Two electrons on a 4-sphere, between two solvable couplings

Two electrons on the surface of a 4-sphere in ℝ⁵ have H = −½(∇₁² + ∇₂²) + V, with V = 30/r along the chord r, for unit radius. For a radius of 30 bohr the energy is E/900 hartree. E is the lowest level of symmetry ¹D°, whose states are functions of r times (x₁y₂ − x₂y₁)(z₁ − z₂) + (x₁z₂ − x₂z₁)(y₁ − y₂).

Bounds are rounded outwards (lower ones down, upper ones up), and λ's fraction of the way between the solvable couplings is rounded down. Relative errors come from the printed numbers.

Write the state as f(r) times the free state with orbital momenta 1 and 2. On f, H = 7 + K + V, and means ⟨…⟩ have the weight r⁷(4 − r²)² on [0, 2]. Here Krᵏ = ¼k(k + 12) rᵏ − k(k + 6) rᵏ⁻². With V = λ/r and ε = E − 7, f = Σcₖrᵏ needs k(k + 6)cₖ = λcₖ₋₁ + [¼(k − 2)(k + 10) − ε]cₖ₋₂, with c₀ = 1.

To end at degree 4 the series needs ε = 16, and then c₁ = (1/7)λ, c₂ = −1 + (1/112)λ², c₃ = −(79/756)λ + (1/3024)λ³, c₄ = 9/40 − (559/120960)λ² + (1/120960)λ⁴ and c₅ = (10907/831600)λ − (107/950400)λ³ + (1/6652800)λ⁵. The largest zero of c₅, λ² = 749/2 + √(211977/4), λ ≈ 24.59075, gives the nodeless ground state f ≈ 1 + 3.513r + 4.399r² + 2.348r³ + 0.4535r⁴.

To end at degree 5 the series needs ε = 85/4, and then c₁ = (1/7)λ, c₂ = −85/64 + (1/112)λ², c₃ = −(1747/12096)λ + (1/3024)λ³, c₄ = 969/2048 − (1643/241920)λ² + (1/120960)λ⁴, c₅ = (67471/1935360)λ − (349/1900800)λ³ + (1/6652800)λ⁵ and c₆ = −2261/65536 + (136477/139345920)λ² − (863/273715200)λ⁴ + (1/479001600)λ⁶. The largest zero of c₆, λ ≈ 33.10494, gives likewise f ≈ 1 + 4.729r + 8.457r² + 7.216r³ + 2.960r⁴ + 0.4694r⁵.

ε(λ) is concave, being a minimum of linear functions, and λ = 30 lies at least 0.63532 of the way from 24.59075 to 33.10494, so ε ≥ 16 + 0.63532 × 21/4 ≥ 19.335. The two exact states, used as trial states, give the tangents 16 + 5.40925 × 0.622643 ≤ 19.3681 and 85/4 − 3.10494 × 0.611131 ≤ 19.3525, whose slopes are their means of 1/r.

At λ = 30 itself, take ε = 19.27, the best from a scan, and stop at degree 5, working with exact coefficients and rounding only for display:
f ≈ 1 + (30/7)r + 6.8313r² + 5.0475r³ + 1.6901r⁴ + 0.18587r⁵
(K + V − 19.27)f ≈ 0.04930r⁴ + 0.3680r⁵.
Both are positive, so Barta gives ε ≥ 19.27.
With 20.08 and degree 4:
f ≈ 1 + (30/7)r + 6.7807r² + 4.8627r³ + 1.4297r⁴
(K + V − 20.08)f ≈ −0.04572r³ − 5.833r⁴.
Their signs differ everywhere, so the mean energy is lower and ε ≤ 20.08.

⟨Krᵏ⟩ = 0 and ⟨r⟩ = 640/429 give ⟨r²⟩ = 16/7, ⟨r³⟩ = 512/143, ⟨r⁴⟩ = 40/7, ⟨r⁵⟩ = 2048/221, ⟨r⁶⟩ = 320/21, ⟨r⁷⟩ = 8192/323 and ⟨r⁸⟩ = 128/3, and so on. So Barta's unrounded f has ⟨f²⟩ ≈ 3156.0, mean 19.27 + 0.07665496 and variance 0.0003165. The series ends at degree 6 with one change of sign at λ ≈ 27.59, where the second level is therefore at least 27, and it rises with λ, so Temple subtracts 0.0003165/(27 − 19.34665496).

Against the estimate ε ≈ 19.34662097 from 14 powers:
method | ε | relative error
chord | ≥ 19.335 | 0.060%
series of degree 5 | ≥ 19.27 | 0.40%
Temple | ≥ 19.3466136 | 3.8×10⁻⁵%
better tangent | ≤ 19.3525 | 0.030%
series of degree 4 | ≤ 20.08 | 3.8%
mean of Barta's f | ≤ 19.346655 | 0.00018%
Hence 26.3466136 ≤ E ≤ 26.346655.